Vibrational levels v = 0 to 7 of ²⁹Si¹⁹F

The ²Π state of ²⁹Si¹⁹F, not rotating and with electron spin ignored, is modelled in cm⁻¹ on the whole line by

H = −5.303 d²/dx² + V, V = 34480y² + 2900y⁴ + 2700y⁵ + 2700y⁶, y = 1 − e⁻ˣ < 1.

Here x = 1.9(r − 1.612) for a bond length r in Å, and the reduced mass 11.475 u gives the kinetic coefficient K = 5.303. V was fitted to CCSD(T)/def2-TZVPP energies from 1.41 to 1.97 Å (rms error 0.9 cm⁻¹ about its unrounded minimum) and made to keep a single well outside that range; the rounded numbers define H.

Enclose the eigenvalues E₀ < … < E₇. Could a single Morse curve have these 8 levels? All claims are about this model, not about experiment.

Bounds, including derived ones and any figure marked "at least", are rounded outwards (lower ones down, upper ones up). Unless stated otherwise, widths and differences come from the printed numbers.

A lower bound on E₇ from a trial function needs one on E₈ first. The Morse curve M = 35000(y + 0.0004)² − 26 lies under V, since V − M ≈ 25.99 − 28y − 520y² + 2900y⁴ + 2700y⁵ + 2700y⁶ is never negative for y ≤ 1 (Sturm's theorem). Its levels, 861.9826(v + ½) − 5.303(v + ½)² − 26, are lower bounds by the min–max principle: E₀ ≥ 403.6, E₁ ≥ 1255.0, E₂ ≥ 2095.8, E₃ ≥ 2925.9, E₄ ≥ 3745.5, E₅ ≥ 4554.4, E₆ ≥ 5352.8, E₇ ≥ 6140.5 and E₈ ≥ 6917.7.

As trial functions take φ_v = exp(−(80.84 − v)x − 81.3e⁻ˣ) L_v^(161.68 − 2v)(162.6e⁻ˣ), with L a Laguerre polynomial. They are the eigenfunctions of a Morse curve close to 35051(y + 0.000492)², and their mean energies ε and variances σ² are rational. Kato's inequalities, ε − σ²/(β − ε) ≤ E_v ≤ ε + σ²/(ε − α) for E_(v−1) ≤ α < ε < β ≤ E_(v+1), pass each level's best bound so far to its neighbour. Going down, the first step is 6161.8884 − 308.60/(6917.7 − 6161.8884) for E₇. Going up from E₀ ≤ 426.639, the first step is 1272.6663 + 57.79/846.0273 for E₁.

v | ε | σ² | lower | upper
0 | 426.6389 | 23.29 | 426.611 | 426.639
1 | 1272.6663 | 57.79 | 1272.597 | 1272.735
2 | 2109.5945 | 95.874 | 2109.478 | 2109.710
3 | 2937.5473 | 115.55 | 2937.406 | 2937.687
4 | 3756.6428 | 113.64 | 3756.502 | 3756.782
5 | 4566.9940 | 109.78 | 4566.856 | 4567.130
6 | 5368.7083 | 149.84 | 5368.519 | 5368.896
7 | 6161.8884 | 308.60 | 6161.480 | 6162.278

Lehmann's method uses all functions at once: if (H − λ)(H − 6917.7) is negative on a j-dimensional space, at least j levels lie between λ and 6917.7, and as at most 8 lie below that, E_(8−j) > λ. Take exp(−(73.84 + k)x − 81.3e⁻ˣ) for k = 0, …, N − 1, which span φ₀ to φ₇ at N = 8. With Ritz values from above, the widths for some of the levels, in parts per million of the fundamental (846.0 cm⁻¹), are as follows. The first row is the table above, and the others are taken before rounding. Only the first row's time includes optimizing the exponents.

functions | E₀ | E₁ | E₃ | E₅ | E₆ | E₇ | time
one each | 33 | 160 | 330 | 320 | 450 | 940 | 700 ms
N = 8 | <0.001 | 0.0028 | 0.66 | 33 | 85 | 410 | 8 ms
N = 12 | <0.001 | <0.001 | <0.001 | 0.011 | 0.040 | 42 | 10 ms
N = 16 | <0.001 | <0.001 | <0.001 | <0.001 | <0.001 | 0.0072 | 20 ms

For v = 4 and 5, ε is provably below E_v (by up to 0.0091), so the mean alone would have been a false upper bound. The best of these enclosures for ²⁹Si¹⁹F, rounded outwards, are:

v | E_v | E_v − 2E_(v−1) + E_(v−2)
0 | [426.61987, 426.61988] | –
1 | [1272.63779, 1272.63780] | –
2 | [2109.57441, 2109.57442] | [−9.08132, −9.08128]
3 | [2937.54390, 2937.54391] | [−8.96715, −8.96711]
4 | [3756.65194, 3756.65195] | [−8.86147, −8.86143]
5 | [4566.99606, 4566.99607] | [−8.76394, −8.76390]
6 | [5368.66602, 5368.66603] | [−8.67418, −8.67414]
7 | [6161.74409, 6161.74411] | [−8.59191, −8.59186]

A Morse spectrum has equal second differences, so these levels are not one. Extrapolating it from the lowest three gives 21E₂ − 35E₁ + 15E₀ for v = 7. That lies in [6158.03766, 6158.03837], and is too low by at least 3.7 cm⁻¹.

Gaps and ratios use the printed bounds unless stated. Intermediate decimals and uncertified values are each rounded from full precision.